# Superexchange as a rigorous lower bound: 6 electrons in 5 orbitals of triplet hydrazoic acid

Triplet hydrazoic acid (HN₃, SMILES N=[N+]=[N-], with its heavy atoms numbered from the left). Bond lengths in Å: N2–N3 1.20. We keep 6 electrons in 5 atom-centred combinations of ROHF/6-31G orbitals of the triplet, and freeze the other 16. They are 1 = sp(N1), 2 = p(N2), 3 = p(N3), 4 = p(N1), 5 = p′(N3). Only the Coulomb integrals (pp|qq) and the larger exchange integrals (pq|pq) are kept, and the mean field of the others is included in h.

H = Σ h_pq E_pq + ½ Σ (pq|rs) (E_pq E_rs − δ_qr E_ps), where E_pq = a†_p↑ a_q↑ + a†_p↓ a_q↓. It is defined by these rounded integrals, in units of 5 millihartree, with h_pq = h_qp and (pq|rs) = (qp|rs) = (rs|pq). Any others are zero.
h11 = −541, h22 = −493, h33 = −438, h44 = −504, h55 = −443, h12 = 25, h13 = −4, h14 = −6, h15 = −5, h23 = −36, h24 = −14, h25 = 2, h34 = 7, h35 = 4, h45 = 8
(11|11) = 159, (11|22) = 68, (11|33) = 43, (11|44) = 120, (11|55) = 48, (22|22) = 151, (22|33) = 75, (22|44) = 76, (22|55) = 79, (33|33) = 143, (33|44) = 49, (33|55) = 119, (44|44) = 128, (44|55) = 55, (55|55) = 123
(14|14) = 12, (35|35) = 6

Proved bounds are rounded outwards, and the gaps between them come from the printed numbers. Means, estimates and other approximate numbers below are rounded one at a time, so a list of them can miss its exact total in the last digit, and one that shows as zero may just be small. The bounds and gains that are used to compare choices come from unrounded coefficients, so a proof with rounded ones can differ from them. Choices that are combined are tuned again together, so their gains do not simply add.

The aim is to bound the lowest energy E of 6 electrons from below, starting from the limit of weak hopping. Write n_p = E_pp, T_pq = E_pq + E_qp and S_p for the spin in orbital p, with numbers in place of subscripts, as in T12.

## Charges, spins and hops

An exchange integral K = (pq|pq) contributes −2K S_p·S_q − ½ K n_p n_q, and also moves a pair between the occupations (n_p, n_q) = (2, 0) and (0, 2) with the amplitude K. Adding K to the energy of each of those two makes that pair hopping a square. Dropping these squares leaves
H ≥ D + 25 T12 − 4 T13 − 6 T14 − 5 T15 − 36 T23 − 14 T24 + 2 T25 + 7 T34 + 4 T35 + 8 T45 − 24 S1·S4 − 12 S3·S5,
where D depends only on the occupations. It is Σ h_pp n_p, plus (pp|pp) for each doubly occupied orbital, plus ((pp|qq) − ½ K) n_p n_q for each p < q, less K where they hold (2, 0) or (0, 2).

Writing the occupations of orbitals 1 to 5 in a row, D is lowest for 21111, where it is −1805. If the hops t T_pq between two singly occupied orbitals lead to occupations that are higher by Δ and Δ′, second-order perturbation theory lowers their singlet by J ≈ 2t²/Δ + 2t²/Δ′. That is Anderson's superexchange, which is an estimate and not a bound.

| hop | t | rise in D | estimated J |
| --- | --- | --- | --- |
| T12 | 25 | 65 (to 12111) | none |
| T13 | −4 | 97 (to 11211) | none |
| T14 | −6 | 27 (to 11121) | none |
| T15 | −5 | 87 (to 11112) | none |
| T23 | −36 | 61 (to 22011), 83 (to 20211) | 73.72 |
| T24 | −14 | 32 (to 22101), 83 (to 20121) | 16.97 |
| T25 | 2 | 42 (to 22110), 74 (to 20112) | 0.30 |
| T34 | 7 | 66 (to 21201), 95 (to 21021) | 2.52 |
| T35 | 4 | 6 (to 21210), 16 (to 21012) | 7.33 |
| T45 | 8 | 74 (to 21120), 55 (to 21102) | 4.06 |

## A trial state

H is small enough to diagonalize numerically, so we use the ground state to choose the total spin and up to six ways to pair the spins. Start from a spin state Φ with the occupations 21111, creating the electrons in the order of their orbitals. A bracket [pq] means that the spins of p and q are ↑↓ − ↓↑. Then mix in the hops, with amplitudes that are tuned between 0 and twice the estimate −t/Δ, and rounded:
Φ = 10[23][45] − [24][35]
X = −0.33 E21 + 0.08 E31 + 0.13 E41 + 0.05 E51 + 0.43 E23 + 0.39 E32 + 0.26 E24 + 0.15 E42 − 0.03 E25 − 0.09 E34 − 0.03 E43 − 0.07 E53 − 0.13 E45 − 0.12 E54
ψ = (1 + X + X²/2) Φ
Summing exactly over its determinants gives, for the main couplings and hops,
⟨S2·S3⟩ ≈ −0.49, ⟨S2·S4⟩ ≈ 0.03
⟨T12⟩ ≈ −0.52, ⟨T23⟩ ≈ 1.67, ⟨T24⟩ ≈ 0.23
The hops contribute −87.36587 to its energy and the rest of H −1777.62415, both rounded up, so E ≤ −1864.99.

## Completing the square on each hop

When orbitals p and q hold two electrons, T_pq connects only their singlet |s⟩ to |20⟩ and |02⟩, each with the amplitude √2. For any α, α′ > 0 take the vectors x = α|20⟩ + √2 t|s⟩ and y = α′|02⟩ + √2 t|s⟩. The nonnegative operator xx†/α + yy†/α′ is then that part of t T_pq, plus α|20⟩⟨20| + α′|02⟩⟨02| + J|s⟩⟨s|. When they hold one or three electrons, T_pq has the eigenvalues ±1, so t T_pq + |t| ≥ 0. Altogether,
t T_pq ≥ −F(n_p, n_q) − J |s⟩⟨s|, with J = 2t²/α + 2t²/α′,
where F(2, 0) = α, F(0, 2) = α′, F = |t| when n_p + n_q is odd, and F = 0 otherwise. On singly occupied orbitals |s⟩⟨s| = ¼ − S_p·S_q.

A larger α gives a smaller J, but it is taken from the energy of the ionic occupations, which mustn't sink below the rest. So α can be about Δ, less |t| for each other hop that the transfer leaves with an odd number of electrons, plus the spin energy that the transfer destroys. Occupations with two transfers limit the sum of two α, and at a fixed sum, Σ t²/α is least with each α in proportion to |t|. These values were tuned numerically, and each J is rounded up. To allow for rounding, the tuning for a proof keeps 1.5 millihartree to spare on all the occupations but those of Φ.

| hop | Σ of the sizes of the other hops at its ends | α | α′ | J |
| --- | --- | --- | --- | --- |
| T12 | 67 | 54 | 124 | 33.23 |
| T13 | 83 | 12 | 77 | 3.09 |
| T14 | 63 | 4.9 | 7.6 | 24.17 |
| T15 | 49 | 10 | 25 | 7 |
| T23 | 56 | 89 | 88 | 58.58 |
| T24 | 84 | 27 | 25 | 30.2 |
| T25 | 92 | 19 | 47 | 0.6 |
| T34 | 72 | 84 | 7.4 | 14.41 |
| T35 | 62 | 4.7 | 5.2 | 12.97 |
| T45 | 38 | 15 | 17 | 16.07 |

A hop that has an odd number of electrons in 21111 itself would lose a whole |t| there. But its two values of F need only have a product of at least t², so tune those too:
T12: F(1, 2) = 48 and F(2, 1) = 13.03
T13: F(1, 2) = 27 and F(2, 1) = 0.6
T14: F(1, 2) = 5.1 and F(2, 1) = 7.06
T15: F(1, 2) = 9.1 and F(2, 1) = 2.75

Now H is at least D − Σ F plus spin terms. These are −J/4 for each hop whose orbitals are both singly occupied, and the Heisenberg model
33.23 S1·S2 + 3.09 S1·S3 + 0.17 S1·S4 + 7 S1·S5 + 58.58 S2·S3 + 30.2 S2·S4 + 0.6 S2·S5 + 14.41 S3·S4 + 0.97 S3·S5 + 16.07 S4·S5

## Bounding the spins

In 21111 only orbitals 2, 3, 4 and 5 have spins, so concentrate on the couplings among those, and bound each of the others by itself. Each S_p·S_q lies between −¾ and ¼, which gives about −90.62. But a spin can't satisfy all its couplings at once, so split the model into clusters and bound each whole. Three spins with the couplings a, b and c have their lowest doublet at −(a + b + c)/4 − ½ √(a² + b² + c² − ab − bc − ca), because adding (a + b + c)/4 leaves an operator whose square is constant on doublets. The formula for three spins also gives the lowest singlet of four spins, with a, b, c = J12 + J34, J13 + J24, J14 + J23 in terms of their couplings. Every level of four spins that isn't a singlet appears among the four states with one spin down.

- 58.58 S2·S3 + 30.2 S2·S4 + 0.6 S2·S5 + 14.41 S3·S4 + 0.97 S3·S5 + 16.07 S4·S5 has a, b, c = 74.65, 31.17, 15.01, so the lowest singlet is near −56.92, the lowest state with one spin down near −41.37 and the state with all spins up near 30.21. It is at least −56.93.

With −J/4 for each hop between lone spins, summed and rounded down, the spin terms in 21111 are at least −56.93 − 33.21 = −90.14.

## Checking the occupations

An empty or doubly occupied orbital has no spin, so it drops out of its clusters, and what is left of each is bounded in the same way, rounding down. What remains is a classical problem: to find the lowest total among the 45 ways to occupy the orbitals. The closest contenders are these.

| occupations | D − D(21111) | Σ F | spin terms, at least | total |
| --- | --- | --- | --- | --- |
| 21111 | 0 | 23.44 | −90.14 | −113.58 |
| 21210 | 6 | 87.79 | −30.2 | −111.99 |
| 11121 | 27 | 34.1 | −105.31 | −112.41 |
| 11220 | 32 | 108.8 | −33.24 | −110.04 |
| 22200 | 40 | 149.6 | 0 | −109.6 |
| 20112 | 74 | 170.66 | −14.42 | −111.08 |
| 12012 | 80 | 184.3 | −6.18 | −110.48 |
| 20211 | 83 | 178.81 | −16.08 | −111.89 |
| 20220 | 87 | 196.7 | 0 | −109.7 |
| 02022 | 149 | 258.2 | 0 | −109.2 |

The other 35 have totals of at least −109.1. Hence E ≥ −1805 − 113.58 = −1918.58.

The lower bound is at most 53.59 below the upper bound. Evaluating each nonnegative part in ψ shows where that slack lies.

| part | slack |
| --- | --- |
| the squares for T12 | 4.92 |
| the squares for T23 | 3.06 |
| the squares for T24 | 5.94 |
| the squares for the weaker hops | 27.72 |
| the squares for pair hopping | 0.56 |
| the bounds on the spin terms | 2.16 |
| occupations whose total isn't the lowest | 9.23 |

## Letting α depend on the other orbitals

A transfer can cost much less once other electrons have moved, and a single α has to respect the cheapest case. The least rise in D for each of the main hops between lone spins, first from 21111 and then from any occupations with one electron at each of its ends, is: T23, 61 and −9; T24, 32 and −71; T25, 42 and −26; T34, 66 and −125; T35, 6 and 4; T45, 55 and −146.

The other orbitals' occupations commute with T_pq, so its squares may depend on them. When they differ from those in 21111, use other values β and β′ in place of α and α′. The singlet then costs 2t²/β + 2t²/β′, and any excess over J, rounded up, becomes F(1, 1).

With everything optimized again and nothing rounded, the bound would be about −1916.66 without any β. From there, using β for one hop would gain (computed, not proved): T23, 0.81; T24, 0.39; T25, 0.00; T34, 0.30; T35, 0.20; T45, 0.50. Doing it for all of these would gain 1.80. That is too little of the gap of 53.59 to be worth a second proof.

## Result

So −1918.58 ≤ E ≤ −1864.99 is proved for this Hamiltonian. The window is 53.59 wide (about 268 millihartree). Diagonalizing in floating point gives E ≈ −1866.40, which isn't part of the proof.

# The same method for two C–C π bonds and one empty orbital of C₆ as a straight chain with spacing 1.60 Å

C₆, as a straight chain with spacing 1.60 Å. We keep 4 electrons in 5 atom-centred combinations of RHF/6-31G orbitals, and freeze the other 32. They are 1 = p(C1), 2 = p(C2), 3 = p(C3), 4 = p(C4), 5 = p(C5). Only the Coulomb integrals (pp|qq) are kept, and the mean field of the others is included in h.

H = Σ h_pq E_pq + ½ Σ (pq|rs) (E_pq E_rs − δ_qr E_ps), where E_pq = a†_p↑ a_q↑ + a†_p↓ a_q↓. It is defined by these rounded integrals, in millihartree, with h_pq = h_qp and (pq|rs) = (qp|rs) = (rs|pq). Any others are zero.
h11 = −622, h22 = −994, h33 = −1135, h44 = −1114, h55 = −1013, h12 = −97, h13 = 15, h14 = −3, h15 = 1, h23 = −99, h24 = 10, h25 = 5, h34 = −100, h35 = 17, h45 = −104
(11|11) = 617, (11|22) = 290, (11|33) = 160, (11|44) = 107, (11|55) = 81, (22|22) = 600, (22|33) = 295, (22|44) = 158, (22|55) = 109, (33|33) = 616, (33|44) = 287, (33|55) = 158, (44|44) = 594, (44|55) = 290, (55|55) = 573

The aim is to bound the lowest energy E of 4 electrons from below, starting from the limit of weak hopping.

## Charges, spins and hops

H = D − 97 T12 + 15 T13 − 3 T14 + T15 − 99 T23 + 10 T24 + 5 T25 − 100 T34 + 17 T35 − 104 T45,
where D depends only on the occupations. It is Σ h_pp n_p, plus (pp|pp) for each doubly occupied orbital, plus (pp|qq) n_p n_q for each p < q.

Writing the occupations of orbitals 1 to 5 in a row, D is lowest for 01111, where it is −2959.

| hop | t | rise in D | estimated J |
| --- | --- | --- | --- |
| T12 | −97 | 158 (to 10111) | none |
| T13 | 15 | 251 (to 11011) | none |
| T14 | −3 | 288 (to 11101) | none |
| T15 | 1 | 391 (to 11110) | none |
| T23 | −99 | 268 (to 02011), 358 (to 00211) | 127.9 |
| T24 | 10 | 389 (to 02101), 489 (to 00121) | 0.9 |
| T25 | 5 | 515 (to 02110), 440 (to 00112) | 0.2 |
| T34 | −100 | 313 (to 01201), 323 (to 01021) | 125.8 |
| T35 | 17 | 519 (to 01210), 354 (to 01012) | 2.7 |
| T45 | −104 | 381 (to 01120), 206 (to 01102) | 161.8 |

## A trial state

H is small enough to diagonalize numerically, so we use the ground state to choose the total spin and up to six ways to pair the spins. Start from a spin state Φ with the occupations 01111, creating the electrons in the order of their orbitals. A bracket [pq] means that the spins of p and q are ↑↓ − ↓↑. Then mix in the hops, with amplitudes that are tuned between 0 and twice the estimate −t/Δ, and rounded:
Φ = 5[23][45] − [24][35]
X = 0.43 E12 − 0.01 E15 + 0.31 E23 + 0.23 E32 − 0.05 E24 − 0.02 E25 − 0.02 E52 + 0.24 E34 + 0.24 E43 − 0.1 E53 + 0.24 E45 + 0.35 E54
ψ = (1 + X + X²/2) Φ
Summing exactly over its determinants gives, for the main couplings and hops,
⟨S2·S3⟩ ≈ −0.52, ⟨S3·S4⟩ ≈ −0.12, ⟨S4·S5⟩ ≈ −0.55
⟨T12⟩ ≈ 0.59, ⟨T23⟩ ≈ 1.27, ⟨T34⟩ ≈ 0.57, ⟨T45⟩ ≈ 1.42
The hops contribute −383.049 to its energy and the rest of H −2837.552, both rounded up, so E ≤ −3220.6.

## Completing the square on each hop

These values were tuned numerically, and each J is rounded up.

| hop | Σ of the sizes of the other hops at its ends | α | α′ | J |
| --- | --- | --- | --- | --- |
| T12 | 133 | 851 | 97 | 216.2 |
| T13 | 317 | 70 | 56 | 14.5 |
| T14 | 327 | 55 | 2.4 | 7.9 |
| T15 | 241 | 15 | 1.6 | 1.4 |
| T23 | 244 | 307 | 266 | 137.6 |
| T24 | 408 | 98 | 44 | 6.6 |
| T25 | 328 | 17 | 80 | 3.6 |
| T34 | 248 | 198 | 237 | 185.4 |
| T35 | 324 | 290 | 168 | 5.5 |
| T45 | 136 | 319 | 292 | 141.9 |

A hop that has an odd number of electrons in 01111 itself would lose a whole |t| there. But its two values of F need only have a product of at least t², so move most of the cost to the other side:
T12: F(1, 0) = 186 and F(0, 1) = 50.6
T13: F(1, 0) = 48 and F(0, 1) = 4.7
T14: F(1, 0) = 5.7 and F(0, 1) = 1.6
T15: F(1, 0) = 3.1 and F(0, 1) = 0.4

Now H is at least D − Σ F plus spin terms. These are −J/4 for each hop whose orbitals are both singly occupied, and the Heisenberg model
216.2 S1·S2 + 14.5 S1·S3 + 7.9 S1·S4 + 1.4 S1·S5 + 137.6 S2·S3 + 6.6 S2·S4 + 3.6 S2·S5 + 185.4 S3·S4 + 5.5 S3·S5 + 141.9 S4·S5

## Bounding the spins

In 01111 only orbitals 2, 3, 4 and 5 have spins, so concentrate on the couplings among those, and bound each of the others by itself. Each S_p·S_q lies between −¾ and ¼, which gives about −360.5. But a spin can't satisfy all its couplings at once, so split the model into clusters and bound each whole.

- 137.6 S2·S3 + 6.6 S2·S4 + 3.6 S2·S5 + 185.4 S3·S4 + 5.5 S3·S5 + 141.9 S4·S5 has a, b, c = 279.5, 12.1, 189, so the lowest singlet is near −237.9, the lowest state with one spin down near −160.1 and the state with all spins up near 120.2. It is at least −238.

With −J/4 for each hop between lone spins, summed and rounded down, the spin terms in 01111 are at least −238 − 120.2 = −358.2.

## Checking the occupations

What remains is a classical problem: to find the lowest total among the 45 ways to occupy the orbitals. The closest contenders are these.

| occupations | D − D(01111) | Σ F | spin terms, at least | total |
| --- | --- | --- | --- | --- |
| 01111 | 0 | 57.3 | −358.2 | −415.5 |
| 10111 | 158 | 300 | −271.7 | −413.7 |
| 01102 | 206 | 480.9 | −137.6 | −412.5 |
| 02011 | 268 | 538 | −142 | −412 |
| 10201 | 387 | 796.7 | −1.5 | −411.2 |
| 11020 | 529 | 724.1 | −216.3 | −411.4 |
| 02020 | 569 | 979.4 | 0 | −410.4 |
| 10210 | 570 | 974.1 | −8 | −412.1 |
| 20101 | 824 | 1230 | −5.6 | −411.6 |
| 20020 | 1126 | 1536 | 0 | −410 |

The other 35 have totals of at least −409.6. Hence E ≥ −2959 − 415.5 = −3374.5.

The lower bound is at most 153.9 below the upper bound.

| part | slack |
| --- | --- |
| the squares for T12 | 8.6 |
| the squares for T23 | 23.5 |
| the squares for T34 | 34.5 |
| the squares for T45 | 15.9 |
| the squares for the weaker hops | 36.9 |
| the bounds on the spin terms | 6.4 |
| occupations whose total isn't the lowest | 28.1 |

## Letting α depend on the other orbitals

The least rise in D for each of the main hops between lone spins, first from 01111 and then from any occupations with one electron at each of its ends, is: T23, 268 and −80; T24, 389 and −50; T25, 440 and 27; T34, 313 and 44; T35, 354 and 165; T45, 206 and 126.

The other orbitals' occupations commute with T_pq, so its squares may depend on them. When they differ from those in 01111, use other values β and β′ in place of α and α′.

With everything optimized again and nothing rounded, the bound would be about −3372.4 without any β. From there, using β for one hop would gain (computed, not proved): T23, 15.8; T24, 0.1; T25, 1.7; T34, 19.2; T35, 0.0; T45, 13.6. Doing it for all of these would gain 37.7. A hop can help with others though not alone, so start from all of them, and leave out each in turn, smallest gain first, if nine tenths of that total remains. Do it for T23, T34 and T45.

| hop | α | α′ | J | β, β′ and F(1, 1) |
| --- | --- | --- | --- | --- |
| T12 | 712 | 99 | 216.6 | none |
| T13 | 190 | 34 | 15.7 | none |
| T14 | 156 | 6.2 | 3.1 | none |
| T15 | 15 | 1.6 | 1.4 | none |
| T23 | 265 | 420 | 120.7 | 304, 243, 24.5 |
| T24 | 73 | 61 | 6.1 | none |
| T25 | 13 | 16 | 7 | none |
| T34 | 353 | 392 | 107.7 | 220, 260, 60.2 |
| T35 | 314 | 107 | 7.3 | none |
| T45 | 404 | 234 | 146 | 261, 343, 0 |

T12: F(1, 0) = 147 and F(0, 1) = 64.1
T13: F(1, 0) = 42 and F(0, 1) = 5.4
T14: F(1, 0) = 8.8 and F(0, 1) = 1.1
T15: F(1, 0) = 8.7 and F(0, 1) = 0.2

The clusters become
- 120.7 S2·S3 + 6.1 S2·S4 + 7 S2·S5 + 107.7 S3·S4 + 7.3 S3·S5 + 146 S4·S5 has a, b, c = 266.7, 13.4, 114.7, so the lowest singlet is near −209.1, the lowest state with one spin down near −111.5 and the state with all spins up near 98.7. It is at least −209.2.

With −J/4 for each hop between lone spins, summed and rounded down, the spin terms in 01111 are at least −209.2 − 98.7 = −307.9.

| occupations | D − D(01111) | Σ F | spin terms, at least | total |
| --- | --- | --- | --- | --- |
| 01111 | 0 | 70.8 | −307.9 | −378.7 |
| 10111 | 158 | 321.2 | −212.9 | −376.1 |
| 01102 | 206 | 461.6 | −120.8 | −376.4 |
| 11011 | 251 | 258 | −370.7 | −377.7 |
| 02011 | 268 | 497.3 | −146 | −375.3 |
| 01201 | 313 | 681.3 | −7.1 | −375.4 |
| 01021 | 323 | 692.5 | −7.1 | −376.6 |
| 01120 | 381 | 636.2 | −120.8 | −376 |
| 11020 | 529 | 688.7 | −216.7 | −376.4 |
| 20101 | 824 | 1192 | −7.4 | −375.4 |

The other 35 have totals of at least −375.3. Hence E ≥ −2959 − 378.7 = −3337.7.

The lower bound is at most 117.1 below the upper bound.

| part | slack |
| --- | --- |
| the squares for T12 | 15.6 |
| the squares for T23 | 16.8 |
| the squares for T34 | 22.4 |
| the squares for T45 | 18.5 |
| the squares for the weaker hops | 33.9 |
| the bounds on the spin terms | 0.7 |
| occupations whose total isn't the lowest | 9.1 |
| rounding of the total and of the rows above | 0.1 |

## Result

So −3337.7 ≤ E ≤ −3220.6 is proved for this Hamiltonian. The window is 117.1 millihartree wide. Diagonalizing in floating point gives E ≈ −3233.3, which isn't part of the proof.